Lower bounds from smaller clusters, for charges (+3, +2, −1, −2, −2) of masses (3, 3, 1, 1, 1) in a plane

Five point charges move in a continuous plane, with H = Σ pᵢ²/2mᵢ + Σᵢ<ⱼ qᵢqⱼ/rᵢⱼ and ħ = 1. Particles 1 to 5 have charges +3, +2, −1, −2, −2 and masses 3, 3, 1, 1, 1. E is the bottom of the spectrum, at zero total momentum, with identical particles symmetric in space. Labels such as 13 name groups of particles. Bound E by splitting H.

Bounds are rounded outwards (lower ones down, upper ones up), with each ν in the sums over pairs rounded down. Gaps, and percentages of them, come from the printed numbers.

If H is split into pieces, E is at least the sum of their ground energies. An attraction −g/r with kinetic energy νk²/2, where the momentum k is conjugate to the separation, has the ground energy −2g²/ν. An isolated pair has ν = 1/mᵢ + 1/mⱼ:
attracting pairs | g | ν | energy alone
13 | 3 | 4/3 | −13.5
14, 15 | 6 | 4/3 | −54
23 | 2 | 4/3 | −6
24, 25 | 4 | 4/3 | −24

Drop the repulsions (12, 34, 35, 45) and divide each particle's kinetic energy equally among its attractions. Rounded down, the pairs get ν₁₃ = ν₁₄ = ν₁₅ = ν₂₃ = ν₂₄ = ν₂₅ = 11/18, so E ≥ −2[9/(11/18) + 2 × 36/(11/18) + 4/(11/18) + 2 × 16/(11/18)] ≥ −382.91. Better, particle 1 gives 0.5 to 14 and 0.5 to 15; 2 gives 0.5 to 24 and 0.5 to 25; 3 gives 0.6 to 13 and 0.4 to 23; 4 gives 0.63 to 14 and 0.37 to 24; 5 gives 0.63 to 15 and 0.37 to 25. Then ν₁₃ = 0.6; ν₁₄ = ν₁₅ = 0.7966; ν₂₃ = 0.4; ν₂₄ = ν₂₅ = 0.5366, and E ≥ −2[9/0.6 + 2 × 36/0.7966 + 4/0.4 + 2 × 16/0.5366] ≥ −350.04.

At zero total momentum p₁ can be eliminated, and any combination Σcₙpₙ with cⱼ − cᵢ = 1 (and c₁ = 0) is conjugate to the separation of i and j. A semidefinite program picks
k₁₃ = 0.168p₂ + p₃ + 0.101p₄ + 0.101p₅, ν₁₃ = 0.821
k₁₄ = 0.362p₂ + 0.246p₃ + p₄ + 0.204p₅, ν₁₄ = 1.05
k₁₅ = 0.362p₂ + 0.246p₃ + 0.204p₄ + p₅, ν₁₅ = 1.05
k₂₃ = −0.204p₂ + 0.796p₃ − 0.045p₄ − 0.045p₅, ν₂₃ = 0.559
k₂₄ = −0.472p₂ − 0.136p₃ + 0.528p₄ − 0.131p₅, ν₂₄ = 0.77
k₂₅ = −0.472p₂ − 0.136p₃ − 0.131p₄ + 0.528p₅, ν₂₅ = 0.77
To three decimals, Σνk² is 0.665p₂² + 1.331p₃² + 1.331p₄² + 1.331p₅² + 0.666p₂·p₃ + 0.665p₂·p₄ + 0.665p₂·p₅ + 0.665p₃·p₄ + 0.665p₃·p₅ + 0.663p₄·p₅, and twice the kinetic energy is 0.667p₂² + 1.333p₃² + 1.333p₄² + 1.333p₅² + 0.667p₂·p₃ + 0.667p₂·p₄ + 0.667p₂·p₅ + 0.667p₃·p₄ + 0.667p₃·p₅ + 0.667p₄·p₅. Unrounded, the latter minus the former is positive semidefinite. So E ≥ −2[9/0.821 + 2 × 36/1.05 + 4/0.559 + 2 × 16/0.77] ≥ −256.50.

A triple can also keep part of a repulsion. Each takes a positive part of the kinetic form, which fixes its three ν (rounded here, with their shares of the isolated values; the rest of each is spent in triples that lack that pair). Its energy is at least inf (hφ)/φ for its Hamiltonian h and any φ > 0 (Barta). Here log φ is a polynomial of 255 terms in compactified distances, and Bernstein expansions verify the infimum. With optimized shares:
134 (and likewise 135): potential −1.41/r₁₃ − 0.78/r₁₄ + 1.24/r₃₄, with ν₁₃ = 0.4510 (34%), ν₁₄ = 0.1554 (12%), ν₃₄ = 0.2228 (11%). Its pair 13 alone would have −8.816, and the triple is above −8.961.
145: potential −2.76/r₁₄ − 2.76/r₁₅ + 3.56/r₄₅, with ν₁₄ = 0.5217 (39%), ν₁₅ = 0.5217 (39%), ν₄₅ = 0.2404 (12%). Its pair 14 alone would have −29.20, and the triple is above −29.625.
234 (and likewise 235): potential −0.91/r₂₃ − 0.52/r₂₄ + 0.76/r₃₄, with ν₂₃ = 0.3191 (24%), ν₂₄ = 0.1312 (9.8%), ν₃₄ = 0.1052 (5.3%). Its pair 23 alone would have −5.190, and the triple is above −5.274.
245: potential −0.36/r₂₄ − 0.36/r₂₅ + 0.44/r₄₅, with ν₂₄ = 0.09179 (6.9%), ν₂₅ = 0.09179 (6.9%), ν₄₅ = 0.01477 (0.74%). Its pair 24 alone would have −2.824, and the triple is above −3.070.
123: potential −0.18/r₁₃ − 0.18/r₂₃ + 0.06/r₁₂, with ν₁₃ = 0.1082 (8.1%), ν₂₃ = 0.1078 (8.1%), ν₁₂ = 0.0024 (0.36%). Its pair 23 alone would have −0.6011, and the triple is above −1.313.
124 (and likewise 125): potential −2.46/r₁₄ − 3.12/r₂₄ + 2.97/r₁₂, with ν₁₄ = 0.6116 (46%), ν₂₄ = 0.8793 (66%), ν₁₂ = 0.0798 (12%). Its pair 24 alone would have −22.14, and the triple is above −28.099, by a smaller φ of 71 terms.
So E ≥ −2 × 8.961 − 29.625 − 2 × 5.274 − 3.070 − 1.313 − 2 × 28.099 ≥ −118.68.

From above, 300 correlated Gaussians give E ≤ −91.58, in ball arithmetic. Relative to that energy:
pieces | E ≥ | gap | seconds
pairs, equal shares | −382.91 | 318% | –
pairs, tuned shares | −350.04 | 282% | –
pairs, mixed momenta | −256.50 | 180% | 0.04
triples | −118.68 | 30% | 370
Thus −118.68 ≤ E ≤ −91.58, from the row for triples. Triples close 84% of the gap that pairs leave.

The rest is uncertified. The triples' own trial energies add up to −112.33, so up to about 23% of their gap comes from bounding them, and the rest from the splitting. With the repulsions dropped, the best triples would give about −243. In the Gaussian state the repulsion is 36.2 (12), 16.1 (34, 35) and 29.0 (45), or 49% of the pairs' gap of 164.92. Each triple's mean in that state exceeds its bound. The last column is the loss, relative to |E|, of the best splitting without that triple and its copies.
triple | mean | excess, over all copies | loss without it
134 (×2) | −7.026 | 3.870 | 9.2%
145 | −23.728 | 5.897 | 18%
234 (×2) | −3.203 | 4.142 | 3.9%
245 | −1.332 | 1.738 | under 0.5%
123 | −0.925 | 0.388 | under 0.5%
124 (×2) | −22.569 | 11.060 | 58%

The relaxations' optimal ⟨1/r⟩, beside the Gaussian state's:
pairs | coupling | pairs' optimum | triples' optimum | Gaussians
12 | +6 | dropped | 5.5 | 6.04
13 | −3 | 14.6 | 8.1 | 4.90
14, 15 | −6 | 22.9 | 13 | 14.0
23 | −2 | 14.3 | 7.9 | 4.78
24, 25 | −4 | 20.8 | 11 | 9.10
34, 35 | +2 | dropped | 3.4 | 4.03
45 | +4 | dropped | 4.2 | 7.26